Temple and Schur bounds for Mn₄ as a triangle with a dangling site

Sites 1, 2, 4 are Mn³⁺ (s = 2); site 3 is Mn²⁺ (s = 5/2). H = Σ J Sᵢ·Sⱼ over 4 bonds (model values, cm⁻¹):
J = 11 on 3–4
J = 6 on 1–3, 2–3
J = 3 on 1–2
Bound E(S), the lowest energy of total spin S, and find the ground state's spin.

Bounds are rounded outwards (lower ones down, upper ones up), and the squared elements w and the terms of Schur's sum are rounded up. Errors and differences come from the printed numbers.

With S(…) summing spins, H is H₀ = 3 S₁·S₂ + 6 S(1,2,4)·S₃ plus V = 5 S₃·S₄. If S(1,2) and S(1,2,4) have spins a and b, H₀ has Kambe's levels ε = 1.5 a(a+1) − 3 b(b+1) + 3 S(S+1) − 44.25. Also 5 S₃·S₄ ≥ −5×2×(5/2 + 1) = −35.

By Weyl, a sector's nth level is at least its nth ε − 35; ρ is this bound for n = 2. Its first Kambe state has ⟨H⟩ = η ≥ E, where each bond of V adds J × projection factors × the dot product of the groups it joins. V's squared elements w to other states follow from 6j symbols, and only nonzero ones are listed. Temple gives E ≥ η − Σw/(ρ − η) if η < ρ. The Schur complement gives E ≥ L if L < ρ and Σ w/(ε − 35 − L) ≤ η − L.

S = 7/2, 18 multiplets: (a, b) = (4, 6) at ε = −93, (3, 5) at −69, (4, 5) at −57, (2, 4) at −48, …
  η = −93 + 5×(1/3)×(−35/2) = −733/6, between −122.167 and −122.166, and ρ = −104.
  To (4, 5) at −57: w = 5²×455/198 < 57.45
  Temple: E ≥ −122.167 − 57.45/18.166 ≥ −125.33.
  Schur: L = −123.97 works, as 57.45/31.97 ≤ 1.797 ≤ 1.803.

S = 5/2, 18 multiplets: (a, b) = (3, 5) at ε = −90, (4, 5) at −78, (2, 4) at −69, (3, 4) at −60, …
  η = −90 + 5×(2/5)×(−15) = −120, and ρ = −113.
  To (3, 4) at −60: w = 5²×11/6 < 45.84
  Temple: E ≥ −120 − 45.84/7 ≥ −126.55, worse than Weyl's −125.
  Schur: L = −121.72 works, as 45.84/26.72 ≤ 1.716 ≤ 1.72.

Diagonalization certifies −123.34041 ≤ E(7/2) ≤ −123.34040. Errors from that upper end, relative to η − E ≈ −122.166 + 123.3404 = 1.1744, with Schur and Ritz keeping the lowest Kambe states exactly:
  Weyl: ≥ −128 (397%)
  Temple: ≥ −125.33 (169%)
  1 to 2 states: ≥ −123.97 (54%), ≤ −122.166 (100%)
  3 to 5 states: ≥ −123.363 (1.9%), ≤ −123.293 (4.0%)
  10 states: ≥ −123.34096 (0.048%), ≤ −123.3390 (0.12%)
Second-order perturbation theory, −122.166 − 57.45/36 ≈ −123.76, is too low by 36% of η − E.

For other spins Weyl gives E(3/2) ≥ −119 from (2, 4), E(1/2) ≥ −110 from (1, 3), E(9/2) ≥ −101 from (4, 6), and no less for the rest. So S = 7/2 is lowest, by between −121.72 + 123.3404 = 1.6204 and −120 + 123.34041 = 3.34041 cm⁻¹.